An exotic atom with one τ⁻, two p̄, one π⁻ and one μ⁻ around a charge 6

One τ⁻, two p̄, one π⁻ and one μ⁻, with masses rounded to 17, 9, 4/3 and 1, move in the continuum around a fixed point charge, with Coulomb forces alone: H = Σ (pᵢ²/(2mᵢ) − 6/rᵢ) + Σ 1/rᵢⱼ. The p̄ are spin-½ fermions. Bound the lowest energy E.

Final and intermediate bounds are rounded outwards (lower ones down, upper ones up). Gaps come from the printed bounds.

1. No repulsion. The 1s orbitals have exponents 102, 54, 8 and 6 and energies −306, −162, −24 and −18, so E ≥ −306 − 2·162 − 24 − 18 = −672.

2. Pair projections. By Cauchy–Schwarz, 1/rᵢⱼ is at least 1/⟨rᵢⱼ⟩ times the projector on both being in 1s. For 1s exponents a and b, ⟨r⟩ = 3/(2a) + 3/(2b) − (3a² + 7ab + 3b²)/(2(a + b)³). With lengths in units of 1/6:
τ⁻p̄: ⟨r⟩ = 3/34 + 3/18 − (3·17² + 7·17·9 + 3·9²)/(2·26³) ≤ 0.1929, and 6/0.1929 ≥ 31.10
τ⁻π⁻: ⟨r⟩ = 3/34 + 3/(8/3) − (3·17² + 7·17·(4/3) + 3·(4/3)²)/(2·(55/3)³) ≤ 1.130, and 6/1.130 ≥ 5.30
τ⁻μ⁻: ⟨r⟩ = 3/34 + 3/2 − (3·17² + 7·17 + 3·1²)/(2·18³) ≤ 1.504, and 6/1.504 ≥ 3.98
p̄p̄: ⟨r⟩ = 35/(16·9) ≤ 0.2431, and 6/0.2431 ≥ 24.68
p̄π⁻: ⟨r⟩ = 3/18 + 3/(8/3) − (3·9² + 7·9·(4/3) + 3·(4/3)²)/(2·(31/3)³) ≤ 1.142, and 6/1.142 ≥ 5.25
p̄μ⁻: ⟨r⟩ = 3/18 + 3/2 − (3·9² + 7·9 + 3·1²)/(2·10³) ≤ 1.513, and 6/1.513 ≥ 3.96
π⁻μ⁻: ⟨r⟩ = 3/(8/3) + 3/2 − (3·(4/3)² + 7·(4/3) + 3·1²)/(2·(7/3)³) ≤ 1.930, and 6/1.930 ≥ 3.10
Leaving 1s costs at least 229.5 for τ⁻, 121.5 for p̄, 18 for π⁻ and 13.5 for μ⁻. The projectors commute, so it's enough to list the extra energy by how many of each species stay in 1s:
(1, 2, 1, 1): 2·31.10 + 5.30 + 3.98 + 24.68 + 2·5.25 + 2·3.96 + 3.10 = 117.68
(1, 2, 1, 0): 13.5 + 2·31.10 + 5.30 + 24.68 + 2·5.25 = 116.18
(1, 2, 0, 1): 18 + 2·31.10 + 3.98 + 24.68 + 2·3.96 = 116.78
(1, 2, 0, 0): 18 + 13.5 + 2·31.10 + 24.68 = 118.38
(1, 1, 1, 1): 121.5 + 31.10 + 5.30 + 3.98 + 5.25 + 3.96 + 3.10 = 174.19
(0, 2, 1, 1): 229.5 + 24.68 + 2·5.25 + 2·3.96 + 3.10 = 275.7
In all other cases the excitations alone cost more than the first row. The least is at (1, 2, 1, 0), so E ≥ −672 + 116.18 ≥ −555.9.

3. A trial state. The orbital e^(−ar) has ⟨p²⟩ = a² and ⟨1/r⟩ = a, and repels e^(−br) by ab(a² + 3ab + b²)/(a + b)³. Use e^(−100r) for τ⁻, e^(−46r) for p̄, e^(−4r) for π⁻ and e^(−3r) for μ⁻, with opposite spins for the two p̄.
τ⁻: 100²/34 − 6·100 ≤ −305.8
p̄: 46²/18 − 6·46 ≤ −158.4
π⁻: 4²/(8/3) − 6·4 = −18
μ⁻: 3²/2 − 6·3 = −13.5
τ⁻p̄: ⟨1/r⟩ = 100·46·(100² + 3·100·46 + 46²)/146³ ≤ 38.31
τ⁻π⁻: ⟨1/r⟩ = 100·4·(100² + 3·100·4 + 4²)/104³ ≤ 3.99
τ⁻μ⁻: ⟨1/r⟩ = 100·3·(100² + 3·100·3 + 3²)/103³ ≤ 3.00
p̄p̄: ⟨1/r⟩ = 5·46/8 = 28.75
p̄π⁻: ⟨1/r⟩ = 46·4·(46² + 3·46·4 + 4²)/50³ ≤ 3.96
p̄μ⁻: ⟨1/r⟩ = 46·3·(46² + 3·46·3 + 3²)/49³ ≤ 2.98
π⁻μ⁻: ⟨1/r⟩ = 4·3·(4² + 3·4·3 + 3²)/7³ ≤ 2.14
E ≤ −305.8 − 2·158.4 − 18 − 13.5 + 2·38.31 + 3.99 + 3.00 + 28.75 + 2·3.96 + 2·2.98 + 2.14 ≤ −525.7.

Result: −555.9 ≤ E ≤ −525.7. The gap is 20.6% of the trial energy's rise above step 1, 146.3. The trial orbitals correspond to charges of about 5.88 for τ⁻, 5.11 for p̄, 3.00 for π⁻ and 3.00 for μ⁻. Step 2 is limited by the escape of one μ⁻ from 1s, which saves 1.5 against (1, 2, 1, 1).

Second case. One τ⁻, two p̄, one π⁻ and one μ⁻, with masses rounded to 17, 9, 4/3 and 1, move in the continuum around a fixed point charge, with Coulomb forces alone: H = Σ (pᵢ²/(2mᵢ) − 8/rᵢ) + Σ 1/rᵢⱼ.

1. No repulsion. The 1s orbitals have exponents 136, 72, 32/3 and 8 and energies −544, −288, −128/3 and −32, so E ≥ −544 − 2·288 − 128/3 − 32 = −3584/3 ≥ −1194.7.

2. Pair projections. With lengths in units of 1/8:
τ⁻p̄: ⟨r⟩ = 3/34 + 3/18 − (3·17² + 7·17·9 + 3·9²)/(2·26³) ≤ 0.1929, and 8/0.1929 ≥ 41.47
τ⁻π⁻: ⟨r⟩ = 3/34 + 3/(8/3) − (3·17² + 7·17·(4/3) + 3·(4/3)²)/(2·(55/3)³) ≤ 1.130, and 8/1.130 ≥ 7.07
τ⁻μ⁻: ⟨r⟩ = 3/34 + 3/2 − (3·17² + 7·17 + 3·1²)/(2·18³) ≤ 1.504, and 8/1.504 ≥ 5.31
p̄p̄: ⟨r⟩ = 35/(16·9) ≤ 0.2431, and 8/0.2431 ≥ 32.90
p̄π⁻: ⟨r⟩ = 3/18 + 3/(8/3) − (3·9² + 7·9·(4/3) + 3·(4/3)²)/(2·(31/3)³) ≤ 1.142, and 8/1.142 ≥ 7.00
p̄μ⁻: ⟨r⟩ = 3/18 + 3/2 − (3·9² + 7·9 + 3·1²)/(2·10³) ≤ 1.513, and 8/1.513 ≥ 5.28
π⁻μ⁻: ⟨r⟩ = 3/(8/3) + 3/2 − (3·(4/3)² + 7·(4/3) + 3·1²)/(2·(7/3)³) ≤ 1.930, and 8/1.930 ≥ 4.14
Leaving 1s costs at least 408 for τ⁻, 216 for p̄, 32 for π⁻ and 24 for μ⁻.
(1, 2, 1, 1): 2·41.47 + 7.07 + 5.31 + 32.90 + 2·7.00 + 2·5.28 + 4.14 = 156.92
(1, 2, 1, 0): 24 + 2·41.47 + 7.07 + 32.90 + 2·7.00 = 160.91
(1, 2, 0, 1): 32 + 2·41.47 + 5.31 + 32.90 + 2·5.28 = 163.71
(1, 2, 0, 0): 32 + 24 + 2·41.47 + 32.90 = 171.84
(1, 1, 1, 1): 216 + 41.47 + 7.07 + 5.31 + 7.00 + 5.28 + 4.14 = 286.27
(0, 2, 1, 1): 408 + 32.90 + 2·7.00 + 2·5.28 + 4.14 = 469.6
In all other cases the excitations alone cost more than the first row. The least is at (1, 2, 1, 1), so E ≥ −3584/3 + 156.92 = −77831/75 ≥ −1037.8.

3. A trial state. Use e^(−132r) for τ⁻, e^(−64r) for p̄, e^(−7r) for π⁻ and e^(−5r) for μ⁻, with opposite spins for the two p̄.
τ⁻: 132²/34 − 8·132 ≤ −543.5
p̄: 64²/18 − 8·64 ≤ −284.4
π⁻: 7²/(8/3) − 8·7 ≤ −37.6
μ⁻: 5²/2 − 8·5 = −27.5
τ⁻p̄: ⟨1/r⟩ = 132·64·(132² + 3·132·64 + 64²)/196³ ≤ 52.59
τ⁻π⁻: ⟨1/r⟩ = 132·7·(132² + 3·132·7 + 7²)/139³ ≤ 6.97
τ⁻μ⁻: ⟨1/r⟩ = 132·5·(132² + 3·132·5 + 5²)/137³ ≤ 4.99
p̄p̄: ⟨1/r⟩ = 5·64/8 = 40
p̄π⁻: ⟨1/r⟩ = 64·7·(64² + 3·64·7 + 7²)/71³ ≤ 6.88
p̄μ⁻: ⟨1/r⟩ = 64·5·(64² + 3·64·5 + 5²)/69³ ≤ 4.95
π⁻μ⁻: ⟨1/r⟩ = 7·5·(7² + 3·7·5 + 5²)/12³ ≤ 3.63
E ≤ −543.5 − 2·284.4 − 37.6 − 27.5 + 2·52.59 + 6.97 + 4.99 + 40 + 2·6.88 + 2·4.95 + 3.63 ≤ −992.9.

Result: −1037.8 ≤ E ≤ −992.9. The gap is 22.2% of the trial energy's rise above step 1, 201.8. The trial orbitals correspond to charges of about 7.76 for τ⁻, 7.11 for p̄, 5.25 for π⁻ and 5.00 for μ⁻.

Third case. One τ⁻, two p̄, one π⁻ and one μ⁻, with masses rounded to 17, 9, 4/3 and 1, move in the continuum around a fixed point charge, with Coulomb forces alone: H = Σ (pᵢ²/(2mᵢ) − 10/rᵢ) + Σ 1/rᵢⱼ.

1. No repulsion. The 1s orbitals have exponents 170, 90, 40/3 and 10 and energies −850, −450, −200/3 and −50, so E ≥ −850 − 2·450 − 200/3 − 50 = −5600/3 ≥ −1866.7.

2. Pair projections. With lengths in units of 1/10:
τ⁻p̄: ⟨r⟩ = 3/34 + 3/18 − (3·17² + 7·17·9 + 3·9²)/(2·26³) ≤ 0.1929, and 10/0.1929 ≥ 51.84
τ⁻π⁻: ⟨r⟩ = 3/34 + 3/(8/3) − (3·17² + 7·17·(4/3) + 3·(4/3)²)/(2·(55/3)³) ≤ 1.130, and 10/1.130 ≥ 8.84
τ⁻μ⁻: ⟨r⟩ = 3/34 + 3/2 − (3·17² + 7·17 + 3·1²)/(2·18³) ≤ 1.504, and 10/1.504 ≥ 6.64
p̄p̄: ⟨r⟩ = 35/(16·9) ≤ 0.2431, and 10/0.2431 ≥ 41.13
p̄π⁻: ⟨r⟩ = 3/18 + 3/(8/3) − (3·9² + 7·9·(4/3) + 3·(4/3)²)/(2·(31/3)³) ≤ 1.142, and 10/1.142 ≥ 8.75
p̄μ⁻: ⟨r⟩ = 3/18 + 3/2 − (3·9² + 7·9 + 3·1²)/(2·10³) ≤ 1.513, and 10/1.513 ≥ 6.60
π⁻μ⁻: ⟨r⟩ = 3/(8/3) + 3/2 − (3·(4/3)² + 7·(4/3) + 3·1²)/(2·(7/3)³) ≤ 1.930, and 10/1.930 ≥ 5.18
Leaving 1s costs at least 637.5 for τ⁻, 337.5 for p̄, 50 for π⁻ and 37.5 for μ⁻.
(1, 2, 1, 1): 2·51.84 + 8.84 + 6.64 + 41.13 + 2·8.75 + 2·6.60 + 5.18 = 196.17
(1, 2, 1, 0): 37.5 + 2·51.84 + 8.84 + 41.13 + 2·8.75 = 208.65
(1, 2, 0, 1): 50 + 2·51.84 + 6.64 + 41.13 + 2·6.60 = 214.65
(1, 2, 0, 0): 50 + 37.5 + 2·51.84 + 41.13 = 232.31
(1, 1, 1, 1): 337.5 + 51.84 + 8.84 + 6.64 + 8.75 + 6.60 + 5.18 = 425.35
(0, 2, 1, 1): 637.5 + 41.13 + 2·8.75 + 2·6.60 + 5.18 = 714.51
In all other cases the excitations alone cost more than the first row. The least is at (1, 2, 1, 1), so E ≥ −5600/3 + 196.17 ≥ −1670.5.

3. A trial state. Use e^(−166r) for τ⁻, e^(−82r) for p̄, e^(−9r) for π⁻ and e^(−7r) for μ⁻, with opposite spins for the two p̄.
τ⁻: 166²/34 − 10·166 ≤ −849.5
p̄: 82²/18 − 10·82 ≤ −446.4
π⁻: 9²/(8/3) − 10·9 ≤ −59.6
μ⁻: 7²/2 − 10·7 = −45.5
τ⁻p̄: ⟨1/r⟩ = 166·82·(166² + 3·166·82 + 82²)/248³ ≤ 67.04
τ⁻π⁻: ⟨1/r⟩ = 166·9·(166² + 3·166·9 + 9²)/175³ ≤ 8.96
τ⁻μ⁻: ⟨1/r⟩ = 166·7·(166² + 3·166·7 + 7²)/173³ ≤ 6.98
p̄p̄: ⟨1/r⟩ = 5·82/8 = 51.25
p̄π⁻: ⟨1/r⟩ = 82·9·(82² + 3·82·9 + 9²)/91³ ≤ 8.84
p̄μ⁻: ⟨1/r⟩ = 82·7·(82² + 3·82·7 + 7²)/89³ ≤ 6.92
π⁻μ⁻: ⟨1/r⟩ = 9·7·(9² + 3·9·7 + 7²)/16³ ≤ 4.91
E ≤ −849.5 − 2·446.4 − 59.6 − 45.5 + 2·67.04 + 8.96 + 6.98 + 51.25 + 2·8.84 + 2·6.92 + 4.91 = −1609.7.

Result: −1670.5 ≤ E ≤ −1609.7. The gap is 23.7% of the trial energy's rise above step 1, 257. The trial orbitals correspond to charges of about 9.76 for τ⁻, 9.11 for p̄, 6.75 for π⁻ and 7.00 for μ⁻.